³³S in the s1/2–d3/2 shell model with a surface delta force, spin 5/2

³³S is modelled as two protons and three neutrons outside an inert ²⁸Si core, in the finite basis of the orbits 1s1/2 and 0d3/2 at ε = 0 and 1.3 MeV. They interact only through the surface delta force −4πA δ(Ω₁₂), with all radial integrals set to 1 and A = 1.2 MeV for pairs of isospin 0 and 0.7 MeV for isospin 1. Bound E, the lowest of the 16 levels with spin I = 5/2.

After allowing for any numerical error, bounds are rounded outwards (lower ones down, upper ones up). Gaps come from the printed numbers, and each set of other percentages is rounded to sum to 100%, counting any unlisted rest.

Diagonal elements of the interaction V, in MeV:
s1/2–s1/2, J = 0, 1: −0.70, −1.20
s1/2–d3/2, J = 1, 2: −2.40, −1.44 (T = 0) and 0, −0.56 (T = 1)
d3/2–d3/2, J = 0…3: −1.40, −1.44, −0.28, −1.44
Between J = 0 pairs in s1/2, d3/2, V ≈ [−0.70, −0.99; −0.99, −1.40].

Average over all determinants of protons (s1/2)², neutrons (s1/2)² (d3/2)¹. Pair counts times means of the unrounded V, isospin 0 then 1, are 3·(−1.200) + 3·(−0.700) for s1/2–s1/2 and 1·(−1.800) + 3·(−0.350) for s1/2–d3/2. With Σε = 1.3, this centroid, taken without regard to spin, is −7.25.

H is the sum over 10 pairs of V + (ε₁ + ε₂)/4, whose lowest eigenvalues, with their (J, T), are at least −3.176 (1, 0), −1.716 (0, 1), −1.354 (1, 0) and −1.116 (2, 0). So E ≥ 10·(−3.176) ≥ −31.76. By Sasaki's bound one pair state holds at most (5 − 1)/2 = 2 pairs, so filling the multiplets gives E ≥ 6·(−3.176) + 4·(−1.716) ≥ −25.92.

Minimizing ⟨H⟩ over two-body density matrices that obey necessary conditions gives a lower bound. Coupled to good angular momentum, the matrix has 15 entries, with ⟨I²⟩ = 35/4 (which fixes the spin only on average) and ⟨T²⟩ ≥ 3/4. D, Q and G require ⟨O†O⟩ ≥ 0 for O = aa, a†a† and a†a, and T1 and T2 require ⟨O†O + OO†⟩ ≥ 0 for a†a†a† and a†a†a, in blocks labelled by the rank and isospin of O. Where a row's optimum clearly violates a block not yet imposed, one is named.
conditions | blocks, largest size | E ≥ | gap | violated eigenvalue | time
D | 6, 3 | −14.67 | 475% | G(0, 0): −0.67 | 20 ms
DQ | 12, 3 | −14.53 | 464% | G(0, 0): −0.55 | 20 ms
DG | 14, 4 | −10.84 | 178% | T2(3/2, 1/2): −0.18 | 30 ms
DQG | 20, 4 | −10.84 | 178% | T2(3/2, 1/2): −0.18 | 40 ms
+T1 | 27, 5 | −9.53 | 77% | T2(1/2, 1/2): −0.038 | 50 ms
+T2 | 36, 17 | −9.45 | 71% | – | 90 ms
From above, diagonalization (27 states, 9 ms) gives −8.54. So −9.45 ≤ E ≤ −8.54 MeV, with the lower bound from the +T2 row, whose own certificate isn't printed. Gaps to that upper bound are shares of 1.29 MeV, the trial state's gain below the centroid.

In the trial state, the DQG certificate's squares make up its gap of 2.30 MeV (G 68%, D 32%). Of its 8 G blocks, these matter most. Listed, from unrounded values, are the lowest eigenvalue at the DQ optimum, the MeV lost if the block is dropped, its squares' value in the trial state, and the main transitions in its leading square (where that is well determined).
block | eigenvalue | loss | value | transitions
(1, 0) | −0.46 | 2.0 | 0.52 | 66% d3/2→s1/2, 17% s1/2→s1/2, 14% s1/2→d3/2
(2, 1) | −0.18 | 0.069 | 0.44 | 51% d3/2→s1/2, 37% d3/2→d3/2, 12% s1/2→d3/2
(1, 1) | −0.11 | 0.053 | 0.52 | 39% d3/2→d3/2, 37% d3/2→s1/2, 19% s1/2→d3/2
(0, 0) | −0.55 | 0.019 | 0.08 | –

The orbits' occupations (uncertified), and the number of pairs in the fullest J = 0 isotriplet:
optimum | s1/2 | d3/2 | pairs
DQ | 2.02 | 2.98 | 0.04
DQG | 2.00 | 3.00 | 0.94
+T1 | 2.70 | 2.30 | 1.51
+T2 | 2.66 | 2.34 | 1.50
diagonalization | 2.27 | 2.73 | 1.18

The lowest level of each of these spins, with the same H, has these two lower bounds and upper bound:
I | DQG | +T2 | E ≤
1/2 | −12.31 | −11.19 | −10.12
3/2 | −11.79 | −10.69 | −9.86
5/2 | −10.84 | −9.45 | −8.54
7/2 | −9.07 | −7.55 | −7.22
9/2 | −6.52 | −4.70 | −4.51
These figures can't order I = 3/2 against I = 1/2. Above the I = 1/2 level, I = 5/2 lies at 0.67 to 2.65, I = 7/2 lies at 2.57 to 3.97 and I = 9/2 lies at 5.42 to 6.68 MeV.